Rotating before bounding: nine Pauli strings on four qubits

Each site has a spin ½ with Pauli matrices X, Y, Z, and a string is a product of these. Enclose the lowest eigenvalue E₀ of
  (a) H = 2X₁ + 3Y₁ − 2X₄ − 3Z₁Z₃ + 2Z₁X₄ + 2Y₂Z₃ − 3Z₂Y₃ + Z₂X₄ + 2Y₁Z₃X₄
  (b) H = −X₁ + 2Y₁ + X₄ − 2Z₁Z₃ + 2Z₁X₄ − Y₂Z₃ − Z₂Y₃ − Z₂X₄ + Y₁Z₃X₄

Bounds, including intermediate ones, are rounded outwards (lower ones down, upper ones up). Percentages come from the rounded numbers as printed.

(a) A sum Σ aP of mutually anticommuting strings squares to Σ a², so it is at least −√(Σ a²). Splitting the terms into such groups,
  2X₁ + 3Y₁ + 2Z₁X₄ ≥ −√(4 + 9 + 4) = −√17
  −3Z₁Z₃ − 3Z₂Y₃ + 2Y₁Z₃X₄ ≥ −√(9 + 9 + 4) = −√22
  2Y₂Z₃ + Z₂X₄ ≥ −√(4 + 1) = −√5
  −2X₄ ≥ −2
and E₀ ≥ −2 − √5 − √17 − √22 ≥ −13.0496.

A unitary U = exp(iθG/2) keeps the spectrum but changes this bound, so G and θ can be chosen to improve it. A string P that anticommutes with G becomes U†PU = cP + i·sPG, where c = cos θ and s = sin θ. G = X₁X₄ with c = 0.6, s = 0.8 sends
  3Y₁ → 1.8Y₁ + 2.4Z₁X₄, −3Z₁Z₃ → −1.8Z₁Z₃ + 2.4Y₁Z₃X₄, 2Z₁X₄ → 1.2Z₁X₄ − 1.6Y₁, 2Y₁Z₃X₄ → 1.2Y₁Z₃X₄ + 1.6Z₁Z₃
and gives H′ = 2X₁ + 0.2Y₁ + 3.6Z₁X₄ − 2X₄ − 0.2Z₁Z₃ + 3.6Y₁Z₃X₄ + 2Y₂Z₃ − 3Z₂Y₃ + Z₂X₄.
G = Y₁Z₂X₃X₄ with c = 0.96, s = −0.28 sends
  2X₁ → 1.92X₁ + 0.56Z₁Z₂X₃X₄, 3.6Z₁X₄ → 3.456Z₁X₄ − 1.008X₁Z₂X₃, 3.6Y₁Z₃X₄ → 3.456Y₁Z₃X₄ + 1.008Z₂Y₃, −3Z₂Y₃ → −2.88Z₂Y₃ + 0.84Y₁Z₃X₄
and gives H″ = 1.92X₁ + 0.56Z₁Z₂X₃X₄ + 0.2Y₁ + 3.456Z₁X₄ − 1.008X₁Z₂X₃ − 2X₄ − 0.2Z₁Z₃ + 4.296Y₁Z₃X₄ − 1.872Z₂Y₃ + 2Y₂Z₃ + Z₂X₄.

Grouping again,
  1.92X₁ + 3.456Z₁X₄ + 4.296Y₁Z₃X₄ ≥ −5.839
  0.2Y₁ − 0.2Z₁Z₃ ≥ −0.283
  −1.008X₁Z₂X₃ − 1.872Z₂Y₃ + 0.56Z₁Z₂X₃X₄ ≥ −2.199
  2Y₂Z₃ + Z₂X₄ ≥ −2.237
  −2X₄ ≥ −2
so E₀ ≥ −12.558.

For an upper bound, use the original H and take these blocks side by side (unnormalized, with Z = 1 on ↑):
  (1 − 2i)|↑↑↑⟩ + (1 + i)|↑↑↓⟩ + (−4 − 2i)|↑↓↑⟩ + (−1 + i)|↑↓↓⟩ − 3|↓↑↑⟩ − 4i|↓↑↓⟩ + 5i|↓↓↑⟩ + 6|↓↓↓⟩ on sites 1, 2 and 3, with ⟨X₁⟩ = −2/5, ⟨Y₁⟩ = −72/115, ⟨Z₁⟩ = −57/115, ⟨Z₂⟩ = −51/115, ⟨Y₁Z₃⟩ = −32/115, ⟨Z₁Z₃⟩ = 39/115, ⟨Y₂Z₃⟩ = −102/115, ⟨Z₂Y₃⟩ = 102/115
  |↑⟩ + |↓⟩ on site 4, with ⟨X₄⟩ = 1
A term's mean is the product of its parts' means in the blocks. This gives ⟨H⟩ = 2·(−2/5) + 3·(−72/115) − 2 − 3·(39/115) + 2·(−57/115) + 2·(−102/115) − 3·(102/115) − 51/115 + 2·(−32/115) = −1394/115 ≤ −12.1217.

Hence −12.558 ≤ E₀ ≤ −12.1217, a gap of 3.6% of the trial energy's depth below the spectrum's mean (at 0). Numerically (uncertified) E₀ ≈ −12.2197, so the lower bound has 78% of the slack.

(b) Grouping the terms,
  −X₁ + 2Y₁ + 2Z₁X₄ ≥ −√(1 + 4 + 4) = −3
  −2Z₁Z₃ − Z₂Y₃ + Y₁Z₃X₄ ≥ −√(4 + 1 + 1) = −√6
  −Y₂Z₃ − Z₂X₄ ≥ −√(1 + 1) = −√2
  X₄ ≥ −1
and E₀ ≥ −4 − √2 − √6 ≥ −7.8638.

G = X₁X₄ with c = 0.6, s = 0.8 sends
  2Y₁ → 1.2Y₁ + 1.6Z₁X₄, −2Z₁Z₃ → −1.2Z₁Z₃ + 1.6Y₁Z₃X₄, 2Z₁X₄ → 1.2Z₁X₄ − 1.6Y₁, Y₁Z₃X₄ → 0.6Y₁Z₃X₄ + 0.8Z₁Z₃
and gives H′ = −X₁ − 0.4Y₁ + 2.8Z₁X₄ + X₄ − 0.4Z₁Z₃ + 2.2Y₁Z₃X₄ − Y₂Z₃ − Z₂Y₃ − Z₂X₄.
G = Z₁ with c = 0.96, s = −0.28 sends
  −X₁ → −0.96X₁ + 0.28Y₁, −0.4Y₁ → −0.384Y₁ − 0.112X₁, 2.2Y₁Z₃X₄ → 2.112Y₁Z₃X₄ + 0.616X₁Z₃X₄
and gives H″ = −1.072X₁ − 0.104Y₁ + 2.8Z₁X₄ + X₄ − 0.4Z₁Z₃ + 2.112Y₁Z₃X₄ + 0.616X₁Z₃X₄ − Y₂Z₃ − Z₂Y₃ − Z₂X₄.

Grouping again,
  −1.072X₁ + 2.8Z₁X₄ + 2.112Y₁Z₃X₄ ≥ −3.668
  −0.104Y₁ ≥ −0.104
  −0.4Z₁Z₃ − Z₂Y₃ + 0.616X₁Z₃X₄ ≥ −1.241
  −Y₂Z₃ − Z₂X₄ ≥ −1.415
  X₄ ≥ −1
so E₀ ≥ −7.428.

For an upper bound, use the original H and start from the state with Y₁ = X₄ = −1, Y₂Z₃ = Z₂Y₃ = 1. Apply U in turn for
  G = X₁X₄, c₁ = 21/29, s₁ = −20/29
  G = Z₁Z₂X₃, c₂ = 4/5, s₂ = −3/5
  G = X₂Z₃X₄, c₃ = 21/29, s₃ = −20/29
  G = Z₁, c₄ = 15/17, s₄ = −8/17
Only products of the fixed strings have nonzero means in the starting state, so ⟨X₁⟩ = −c₁c₂s₄ = 672/2465, ⟨Y₁⟩ = −c₁c₂c₄ = −252/493, ⟨X₄⟩ = −1, ⟨Z₁Z₃⟩ = −s₂ = 3/5, ⟨Z₁X₄⟩ = s₁ = −20/29, ⟨Y₂Z₃⟩ = c₃ = 21/29, ⟨Z₂Y₃⟩ = c₂ = 4/5, ⟨Z₂X₄⟩ = −s₃ = 20/29, ⟨Y₁Z₃X₄⟩ = 0. This gives ⟨H⟩ = −672/2465 + 2·(−252/493) − 1 − 2·(3/5) + 2·(−20/29) − 21/29 − 4/5 − 20/29 ≤ −7.0880.

Hence −7.428 ≤ E₀ ≤ −7.0880, a gap of 4.8% of the trial energy's depth below the spectrum's mean (at 0). Numerically E₀ ≈ −7.1271, so the lower bound has 89% of the slack.